Temple and Schur bounds for Fe₄ as a sulfide-bridged cubane

Sites 1, 2, 3 are Fe²⁺ (s = 2); site 4 is Fe³⁺ (s = 5/2). H = Σ J Sᵢ·Sⱼ over 6 bonds (model values, cm⁻¹):
J = 150 on 2–4, 3–4
J = 120 on 1–4
J = 50 on 1–2, 2–3
J = 40 on 1–3
Bound E(S), the lowest energy of total spin S, and find the ground state's spin.

Bounds are rounded outwards (lower ones down, upper ones up), and the squared elements w and the terms of Schur's sum are rounded up. Errors and differences come from the printed numbers.

With S(…) summing spins, H is H₀ = 40 S₁·S₃ + 50 S(1,3)·S₂ + 150 S(1,2,3)·S₄ plus V = −30 S₁·S₄. If S(1,3) and S(1,2,3) have spins a and b, H₀ has Kambe's levels ε = −5 a(a+1) − 50 b(b+1) + 75 S(S+1) − 1046.25. Also −30 S₁·S₄ ≥ −30×2×(5/2) = −150.

By Weyl, a sector's nth level is at least its nth ε − 150; ρ is this bound for n = 2. Its first Kambe state has ⟨H⟩ = η ≥ E, where each bond of V adds J × projection factors × the dot product of the groups it joins. V's squared elements w to other states follow from 6j symbols, and only nonzero ones are listed. Temple gives E ≥ η − Σw/(ρ − η) if η < ρ. The Schur complement gives E ≥ L if L < ρ and Σ w/(ε − 150 − L) ≤ η − L.

S = 7/2, 18 multiplets: (a, b) = (4, 6) at ε = −2065, (4, 5) at −1465, (3, 5) at −1425, (4, 4) at −965, …
  η = −2065 − 30×(1/3)×(−35/2) = −1890, and ρ = −1615.
  To (4, 5) at −1465: w = 30²×455/792 < 517.05
  To (3, 5) at −1425: w = 30²×455/264 < 1551.2
  Temple: E ≥ −1890 − 2068.25/275 ≥ −1897.53.
  Schur: L = −1896.66 works, as 517.05/281.66 + 1551.2/321.66 ≤ 1.8358 + 4.8225 = 6.6583 ≤ 6.66.

S = 5/2, 18 multiplets: (a, b) = (4, 5) at ε = −1990, (3, 5) at −1950, (4, 4) at −1490, (3, 4) at −1450, …
  η = −1990 − 30×(11/30)×(−15) = −1825, and ρ = −2100.
  To (3, 5) at −1950: w = 30²×3/4 = 675
  To (4, 4) at −1490: w = 30²×7/8 = 787.5
  To (3, 4) at −1450: w = 30²×11/8 = 1237.5
  Temple fails, as η ≥ ρ.
  Schur: L = −2102.47 works, as 675/2.47 + 787.5/462.47 + 1237.5/502.47 ≤ 273.28 + 1.703 + 2.463 = 277.446 ≤ 277.47.

S = 3/2, 15 multiplets: (a, b) = (4, 4) at ε = −1865, (3, 4) at −1825, (2, 4) at −1795, (4, 3) at −1465, …
  η = −1865 − 30×(17/40)×(−25/2) = −1705.625, and ρ = −1975.
  To (3, 4) at −1825: w = 30²×2475/1792 < 1243.1
  To (4, 3) at −1465: w = 30²×1485/1792 < 745.82
  To (3, 3) at −1425: w = 30²×12375/12544 < 887.88
  Temple fails, as η ≥ ρ.
  Schur: L = −1979.61 works, as 1243.1/4.61 + 745.82/364.61 + 887.88/404.61 ≤ 269.653 + 2.0456 + 2.1945 = 273.8931 ≤ 273.985.

S = 1/2, 9 multiplets: (a, b) = (4, 3) at ε = −1690, (3, 3) at −1650, (2, 3) at −1620, (1, 3) at −1600, …
  η = −1690 − 30×(13/24)×(−10) = −1527.5, and ρ = −1800.
  To (3, 3) at −1650: w = 30²×625/336 < 1675
  To (4, 2) at −1390: w = 30²×25/72 = 312.5
  To (3, 2) at −1350: w = 30²×25/56 < 401.8
  Temple fails, as η ≥ ρ.
  Schur: L = −1806.07 works, as 1675/6.07 + 312.5/266.07 + 401.8/306.07 ≤ 275.948 + 1.175 + 1.313 = 278.436 ≤ 278.57.

Diagonalization certifies −1893.8039 ≤ E(7/2) ≤ −1893.8038. Errors from that upper end, relative to η − E ≈ −1890 + 1893.8038 = 3.8038, with Schur and Ritz keeping the lowest Kambe states exactly:
  Weyl: ≥ −2215 (8444%)
  Temple: ≥ −1897.53 (98.0%)
  1 state: ≥ −1896.66 (75%), ≤ −1890 (100%)
  2 states: ≥ −1895.99 (57%), ≤ −1890.93 (76%)
  3 states: ≥ −1893.8133 (0.25%), ≤ −1893.758 (1.2%)
  5 states: ≥ −1893.8095 (0.15%), ≤ −1893.779 (0.65%)
  9 states: ≥ −1893.8039 (<0.01%), ≤ −1893.8036 (<0.01%)

For other spins Weyl gives E(9/2) ≥ −1540 from (4, 6), E(11/2) ≥ −715 from (4, 6), E(13/2) ≥ 260 from (4, 6), and no less for the rest. That leaves S = 3/2, 5/2 and 7/2 open. With every sector diagonalized, E(7/2) ≤ −1893.8038 and any other spin has E ≥ −1853.105, so 7/2 is lowest, by at least 40.6988 cm⁻¹.